Ground-state bootstrap of three planar rotors with cosine coupling

The angles φⱼ have period 2π, and nⱼ = −i ∂/∂φⱼ has no cut-off. H = n₁² + 0.5n₂² + n₃² + V, with
  V = cos(φ₁ + φ₂) + 2 cos(φ₁ − φ₃) − 4 cos 2φ₂ − 2 cos(φ₂ − φ₃).
Bound the ground energy E₀ on both sides.

Bounds are rounded outwards (lower ones down, upper ones up). Gaps and growth factors come from the printed numbers.

The ground state is invariant under (φ₁, φ₂, φ₃) → (−φ₁, −φ₂, −φ₃) and (φ₁, φ₂, φ₃) → (φ₁ + π, φ₂ + π, φ₃ + π). For an angle θ, write i[H, θ] = 2κm with [θ, m] = i, and V′ = i[m, V]. The stationarity of m sin tθ is the recursion 2κt⟨m cos tθ m⟩ = ⟨V′ sin tθ⟩ − ½κt³⟨cos tθ⟩. For instance, at t = 1:
  θ = φ₁ + φ₂: κ = 1.5, m = (2n₁ + n₂)/3, V′ = (−3 sin(φ₁ + φ₂) − 4 sin(φ₁ − φ₃) + 8 sin 2φ₂ + 2 sin(φ₂ − φ₃))/3
    ⟨m cos θ m⟩ = (−6 − 9⟨cos(φ₁ + φ₂)⟩ + 4⟨cos(φ₁ + φ₃)⟩ + 16⟨cos(φ₁ − φ₂)⟩ − 8⟨cos(φ₂ + φ₃)⟩ + 6⟨cos(2φ₁ + 2φ₂)⟩ + 8⟨cos(2φ₁ + φ₂ − φ₃)⟩ − 16⟨cos(φ₁ + 3φ₂)⟩ − 4⟨cos(φ₁ + 2φ₂ − φ₃)⟩)/36
  θ = φ₁ − φ₃: κ = 2, m = 0.5n₁ − 0.5n₃, V′ = −0.5 sin(φ₁ + φ₂) − 2 sin(φ₁ − φ₃) + sin(φ₂ − φ₃)
    ⟨m cos θ m⟩ = (−4 − 4⟨cos(φ₁ − φ₃)⟩ + 2⟨cos(φ₁ − φ₂)⟩ − ⟨cos(φ₂ + φ₃)⟩ + ⟨cos(2φ₁ + φ₂ − φ₃)⟩ + 4⟨cos(2φ₁ − 2φ₃)⟩ − 2⟨cos(φ₁ + φ₂ − 2φ₃)⟩)/16

For a real periodic F, H is the local energy ε = (H exp F)/exp F plus a positive form in the operators ∂ⱼ − ∂ⱼF. Take
  F = −0.1 cos(φ₁ + φ₂) − 0.6 cos(φ₁ − φ₃) + 0.9 cos 2φ₂ + 0.3 cos(φ₂ − φ₃)
  ∂₁F = 0.1 sin(φ₁ + φ₂) + 0.6 sin(φ₁ − φ₃)
  ∂₂F = 0.1 sin(φ₁ + φ₂) − 1.8 sin 2φ₂ − 0.3 sin(φ₂ − φ₃)
  ∂₃F = −0.6 sin(φ₁ − φ₃) + 0.3 sin(φ₂ − φ₃)
  ε = −1.245 + 0.85 cos(φ₁ + φ₂) + 0.015 cos(φ₁ + φ₃) + 0.8 cos(φ₁ − φ₃) + 0.27 cos(φ₁ − φ₂) − 2.2 cos 2φ₂ − 0.33 cos(φ₂ + φ₃) − 1.55 cos(φ₂ − φ₃) + 0.0075 cos(2φ₁ + 2φ₂) + 0.06 cos(2φ₁ + φ₂ − φ₃) + 0.36 cos(2φ₁ − 2φ₃) − 0.09 cos(φ₁ + 3φ₂) − 0.015 cos(φ₁ + 2φ₂ − φ₃) − 0.18 cos(φ₁ + φ₂ − 2φ₃) + 0.81 cos 4φ₂ + 0.27 cos(3φ₂ − φ₃) + 0.0675 cos(2φ₂ − 2φ₃)
A sum of squares proves ε ≥ −5.8, so E₀ ≥ −5.8.

At level L, an operator O combines products of up to L of V's exponentials, and of up to L − 1 with one nⱼ. Every state has ⟨O†O⟩ ≥ 0, and the ground state is stationary and has ⟨O†[H, O]⟩ ≥ 0 too. The least and greatest ⟨H⟩ that they allow bound E₀, by exactly checked semidefinite duals. The gap is from the lower bound to the best trial energy, relative to the zero-point energy, E₀ − min V ≈ 4.34.

L | operators | lower, from ⟨O†O⟩ alone | lower | upper | gap | seconds
1 | 12 | −5.19 | −5.07 | none | 0.094 | 0.09
2 | 62 | −4.705 | −4.678 | −2.93 | 0.0037 | 5

Trial states give E₀ ≤ −4.54 (a product state) and E₀ ≤ −4.662 (all |nⱼ| ≤ 9). With constraints left out at level 2:

restriction | lower | distance from the best trial energy grows by
no exponential multiplies an nⱼ | −4.77 | ×6.8
only multiples of one term's angle | −4.687 | ×1.6
⟨O†[H, O]⟩ ≥ 0 only at level 1, stationarity kept | −4.702 | ×2.5
no product of two exponentials | −4.729 | ×4.2
no new operator uses φ₁ − φ₃ | −4.697 | ×2.2

The constraints bound other means too. The last two columns are uncertified.

mean of | certified at level 2, with ⟨H⟩ ≤ the trial energy | an optimum of ⟨O†O⟩ ≥ 0 at level 1 | product state
cos(φ₁ + φ₂) | [−0.713, −0.687] | −0.71 | −0.73
cos(φ₁ − φ₃) | [−0.698, −0.675] | −0.71 | −0.63
cos(φ₂ − φ₃) | [0.739, 0.757] | 0.75 | 0.76
cos 2φ₂ | [0.757, 0.768] | 0.76 | 0.77
n₁² | [0.444, 0.502] | 0.37 | 0.49
n₁n₂ | [0.032, 0.063] | 0.034 | 0 within 10⁻⁴
n₃² | [0.542, 0.589] | 0.44 | 0.58

Second-order perturbation theory gives −6.67, which is provably too low. The harmonic approximation min V + ½Σω, with min V ≈ −9 and ω ≈ 1.69, 3.17, 4.48, gives −4.33, which is provably too high.